Bounds on the magnetization curve of the mixed-spin (1, 1/2) Heisenberg antiferromagnet on a 1/3-depleted triangular lattice, J = (1, 1, 1, 1)

Spins 1 (A sites) and 1/2 (B sites) sit on an infinite triangular lattice with 1/3 of its sites removed. Its 2D cell has eight sites (A1 to A4, B1 to B4), and B3(0,1) is B3 shifted by (0,1) cells. Each cell's 14 bonds form four symmetry classes:
class 1, J₁ = 1: A1–B2, A2–B4, A3–B1, A4–B3 (making dimers)
class 2, J₂ = 1: A1–A3, A2–A4 (making dimers)
class 3, J₃ = 1: A1–B1, A2–B3, A3–B2, A4–B4 (making dimers)
class 4, J₄ = 1: A1–B3(0,1), A2–B1, A3–B4(1,0), A4–B2(−1,−1) (making dimers)
H = Σ J Sᵢ·Sⱼ − h Σ Sᶻᵢ counts each bond once, with ħ = 1. Bound the ground-state energy per site e at every h ≥ 0, and the field h* at which all spins become polarized.

Decimal bounds and ranges are rounded outwards (lower ends down, upper ends up). Gaps come from the rounded bounds.

Let c₁, c₂, c₃, c₄ be the mean of ⟨S·S⟩ over each class, and m that of ⟨Sᶻ⟩, which by site letter is m = (1/2)m(A) + (1/2)m(B). Then e = (1/2)c₁ + (1/4)c₂ + (1/2)c₃ + (1/2)c₄ − hm. A piece with total spin T has Tᶻ ≤ T, so any rising line under its levels, plotted against T, is an operator inequality in Tᶻ. Averaged over the piece's symmetry copies, it holds for these means in any state. S₁, S₂, … are a piece's spins as listed, and a sum of spins shares its letter with its quantum number.

The bond B2–A1 has levels −1, 1/2 at T = 1/2, 3/2, so c₁ ≥ max[−1, (3/2)m(A) + (3/2)m(B) − 7/4].
The bond A1–A3 has levels −2, −1, 1 at T = 0, 1, 2, so c₂ ≥ max[−2, 2m(A) − 2, 4m(A) − 3].
The bond B1–A1 likewise gives c₃ ≥ max[−1, (3/2)m(A) + (3/2)m(B) − 7/4].
The bond B3(0,1)–A1 likewise gives c₄ ≥ max[−1, (3/2)m(A) + (3/2)m(B) − 7/4].
(a) On the 5-site piece {A1, B3(0,1), A3, B1, B2}, K = S₄+S₅, L = S₃+K, M = S₂+L and T = S₁+M give 2S₁·M + 3S₃·K = T(T+1) − M(M+1) + (3/2)L(L+1) − (3/2)K(K+1) − 5. Its lowest level for each T is −8, −5, 0, 8 at T = 1/2, 3/2, 5/2, 7/2, and Tᶻ averages to 2m(A) + 3m(B). So
  5c₁ + 2c₂ + 5c₃ + 2c₄ ≥ max[−8, 6m(A) + 9m(B) − 19/2, 10m(A) + 15m(B) − 25/2, 16m(A) + 24m(B) − 20].
(b) On the triangle {B1, A1, A3}, T = S₁+S₂+S₃ gives S₁·S₂ + S₁·S₃ + S₂·S₃ = (1/2)T(T+1) − 19/8. Its lowest level for each T is −2, −1/2, 2 at T = 1/2, 3/2, 5/2, and Tᶻ averages to 2m(A) + m(B). So
  c₁ + c₂ + c₃ ≥ max[−2, 3m(A) + (3/2)m(B) − 11/4, 5m(A) + (5/2)m(B) − 17/4].
(c) On the tailed triangle {B1, A2, A1, A3}, K = S₃+S₄, L = S₂+K and T = S₁+L give 2S₁·L + S₃·S₄ = T(T+1) − L(L+1) + (1/2)K(K+1) − 11/4. Its lowest level for each T is −4, −4, −3, 4 at T = 1/2, 3/2, 5/2, 7/2, and Tᶻ averages to 3m(A) + m(B). So
  2c₁ + c₂ + 2c₃ + 2c₄ ≥ max[−4, 3m(A) + m(B) − 11/2, 21m(A) + 7m(B) − 41/2].

Minimizing e under these, with c₁ ≤ 1/2, c₂ ≤ 1, c₃ ≤ 1/2, c₄ ≤ 1/2, |m(A)| ≤ 1 and |m(B)| ≤ 1/2, gives a broken line:
h | optimal c₁, c₂, c₃, c₄ | optimal m(A), m(B) | e ≥
0 to 3/2 | 4/15, −8/15, −1, −1 | 23/45, −1/30 | −1 − (43/180)h
3/2 to 23/10 | 4/15, −7/15, −1, −1 | 8/15, −1/30 | −59/60 − (1/4)h
23/10 to 71/26 | −5/12, 2/3, −3/4, −3/4 | 5/6, −1/6 | −19/24 − (1/3)h
71/26 to 183/62 | −105/178, 1, −127/178, −127/178 | 79/89, −35/178 | −135/178 − (123/356)h
183/62 to 3 | −19/32, 1, −19/32, −19/32 | 41/48, −1/12 | −41/64 − (37/96)h
3 to 4 | −37/64, 31/32, −37/64, −37/64 | 27/32, −1/16 | −5/8 − (25/64)h
4 to 64/13 | −7/64, 21/32, −7/64, −7/64 | 25/32, 5/16 | −(35/64)h
above 64/13 | 1/2, 1, 1/2, 1/2 | 1, 1/2 | 1 − (3/4)h
As e is concave in h, and its slope is at least −3/4, only the corners need proof, each by a positive combination of the inequalities. For example:
  h = 0: e = (1/4)(2c₁ + c₂ + 2c₃ + 2c₄) ≥ −1
  h = 183/62: e = (1/124)(−c₂) + (21/124)(2c₄ − 3m(A) − 3m(B)) + (5/62)(5c₁ + 2c₂ + 5c₃ + 2c₄ − 6m(A) − 9m(B)) + (3/62)(2c₁ + 2c₂ + 2c₃ − 10m(A) − 5m(B)) ≥ −1/124 − 147/248 − 95/124 − 51/124 = −441/248
  h = 64/13: e = (11/208)(2c₁ − 3m(A) − 3m(B)) + (11/208)(2c₃ − 3m(A) − 3m(B)) + (21/104)(2c₄ − 3m(A) − 3m(B)) + (5/104)(5c₁ + 2c₂ + 5c₃ + 2c₄ − 16m(A) − 24m(B)) + (1/13)(2c₁ + 2c₂ + 2c₃ − 10m(A) − 5m(B)) ≥ −77/416 − 77/416 − 147/208 − 25/26 − 17/26 = −35/13

Trial states give upper bounds. In the cone state the spins have azimuth 0° at A1, 60° at A2, 120° at A3, 180° at A4, 240° at B1, 240° at B2, 300° at B3, 300° at B4, advancing by 0° and 240° per cell along the axes, and one polar angle θ. So e ≤ −(5/8) sin²θ + cos²θ − (3/4)h cos θ, which is least at cos θ = (3/13)h, up to 1.
State 1 has each class-2 bond at its lowest level with T = Tᶻ = 1, and the other spins down: c₁ = −1/4, c₂ = −1, c₃ = −1/4, c₄ = −1/4 and m = 0, so e ≤ −5/8.
State 2 has B1, B2, B3 and B4 down and the rest up: c₁ = −1/2, c₂ = 1, c₃ = −1/2, c₄ = −1/2 and m = 1/4, so e ≤ −1/2 − (1/4)h.
State 3 has all spins up: c₁ = 1/2, c₂ = 1, c₃ = 1/2, c₄ = 1/2 and m = 3/4, so e ≤ 1 − (3/4)h.

The pieces are added one at a time below. Gaps are relative to 0.625, the size of the trial energy at h = 0. The last column is what the inequalities allow once e is at most the trial energy, before that is rounded.
h | e ≥ from bonds | with (a) | with (b) | with (c) | e ≤ | gap | m over its saturated value
0 | −2.000 | −1.200 | −1.167 | −1.000 | −0.625 (state 1) | 60% | ≤ 0.53
1 | −2.250 | −1.317 | −1.292 | −1.239 | −0.750 (state 2) | 78% | ≤ 0.64
2 | −2.500 | −1.550 | −1.536 | −1.484 | −1.000 (state 2) | 77% | ≤ 0.78
3 | −2.750 | −1.840 | −1.797 | −1.797 | −1.403 (cone) | 63% | 0.17 to 0.90
4 | −3.000 | −2.245 | −2.188 | −2.188 | −2.009 (cone) | 29% | 0.35 to 0.99

Above h = 64/13 the lower bound equals the polarized state's energy, so h* ≤ 64/13. The cone is lower than that state up to h = 13/3. Small tilts εu, with u = −1, −1, −1, −1, 2, 2, 2, 2 on A1, A2, A3, A4, B1, B2, B3, B4, do better. As Σ(uᵢ − uⱼ)² is 36, 0, 36 and 36 by class, they change a cell's energy by ε²/2 times hΣSᵢuᵢ² − ΣJSᵢSⱼ(uᵢ − uⱼ)² = 12h − 54, which is negative for h < 9/2. So 4.500 ≤ h* ≤ 4.924.